Laser alignment of benzothiazole at 10 GW/cm²

Treat benzothiazole (SMILES c1ccc2scnc2c1) as a rigid rotor with polarizabilities 21.76, 16.39 and 8.81 Å³ along its principal axes of inertia a, b and c (B3LYP/def2-SVPD), in a linearly polarized, nonresonant laser. With no angular momentum about the polarization, a state is a function of the polarization's direction n = (x, y, z) in that frame. In GHz, with L = −i n×∇ on the unit sphere, rounded rotational constants, a coupling of 0.3163 per Å³·GW/cm² and an isotropic shift dropped,

H = 3.16 L_x² + 1.33 L_y² + 0.935 L_z² − 41x² − 24y².

Ignoring nuclear spin, bound the ground level E, the distance δ to the lowest level that is odd under n → −n, and the alignment ⟨x²⟩. All claims are about this model, not about experiment.

Bounds, including derived ones, are rounded outwards (lower ones down, upper ones up). Percentages come from the printed numbers.

Write X = x², Y = y² and Z = z², so that X + Y + Z = 1. Since ‖(iL_x − w·yz)ψ‖² ≥ 0, L_x² ≥ w(Z − Y) − w²YZ for any real w, and cyclically for the other axes. The choices w = (−1.06, 4.87, −3.81) give

3.16 L_x² ≥ −3.3496(Z − Y) − 3.550576YZ,
1.33 L_y² ≥ 6.4771(X − Z) − 31.543477ZX,
0.935 L_z² ≥ −3.56235(Y − X) − 13.5725535XY,

so H ≥ U ≈ −30.9606X − 24.2128Y − 9.8267Z − 3.5506YZ − 31.5435ZX − 13.5726XY. A quadratic on a triangle is lowest at a corner, or at a stationary point of an edge or of the inside. The corners give −30.9606, −24.2128 and −9.8267, and the stationary points −31.8194 at (0.835, 0, 0.165), −31.8185 at (0.749, 0.251, 0) and −31.8170 at (0.787, 0.14, 0.073). Hence E ≥ −31.820, where the potential alone gives −41.

The table shows what each square is worth, with the other w's optimized again. If the w's add to zero, U is the local energy of the exponential of a quadratic form, as in Barta's method. Slack is the distance to the best upper bound below, −30.849546713, relative to the zero-point energy 10.2.

choice | bound | slack
all three free | −31.820 | 9.5%
sum zero: (−1.06, 4.87, −3.81) | −31.820 | 9.5%
without 3.16 L_x² | −31.98 | 11%
without 1.33 L_y² | −36.10 | 51%
without 0.935 L_z² | −33.76 | 29%

Here the third free parameter gains almost nothing over Barta's form.

From above, |x|⁴ has ⟨x²⟩ = 9/11 and energy 2.265·16/7 − 41·9/11 − 24/11, so E ≤ −30.550, too high by 2.9% of the zero-point energy. To converge, keep the spherical harmonics of one parity up to degree J (Ritz's upper bound), and among the rest replace the potential by −41. That lowers H and leaves only degree J + 2 coupled, while higher degrees lie above 0.935(J + 4)(J + 5) − 41.

J (even, odd) | E | odd level | δ | time
0, 1 | [−40, −21] | [−35.1, −27.1] | [−15, 13] | 20 ms
2, 3 | [−32.0, −29.7] | [−30.98, −30.55] | [−1.3, 1.5] | 10 ms
4, 5 | [−30.869, −30.804] | [−30.8113, −30.8034] | [−0.008, 0.066] | 20 ms
6, 7 | [−30.84969, −30.84893] | [−30.809507, −30.809445] | [0.03942, 0.04025] | 20 ms
8, 9 | [−30.8495473, −30.8495432] | [−30.80949758, −30.80949734] | [0.0400456, 0.0400500] | 20 ms
10, 11 | [−30.849546725, −30.849546713] | [−30.809497550, −30.809497547] | [0.0400491, 0.0400492] | 30 ms

This passes the three squares at J = 4. Without the laser δ would be 2.265, so it is now 0.018 of that. E is concave in the coefficient 41 of −x², with slope −⟨x²⟩. It is at least −30.53396 at 40.6 and −31.16591 at 41.4, and at most −30.84954 midway. So (−30.53396 + 30.84954)/0.4 ≤ ⟨x²⟩ ≤ (−30.84954 + 31.16591)/0.4, and the a axis of benzothiazole has 0.7889 ≤ ⟨x²⟩ ≤ 0.7910. The last Ritz state has means (0.79, 0.117, 0.093) for (X, Y, Z), uncertified.

Gaps and ratios use the printed bounds unless stated. Intermediate decimals and uncertified values are each rounded from full precision.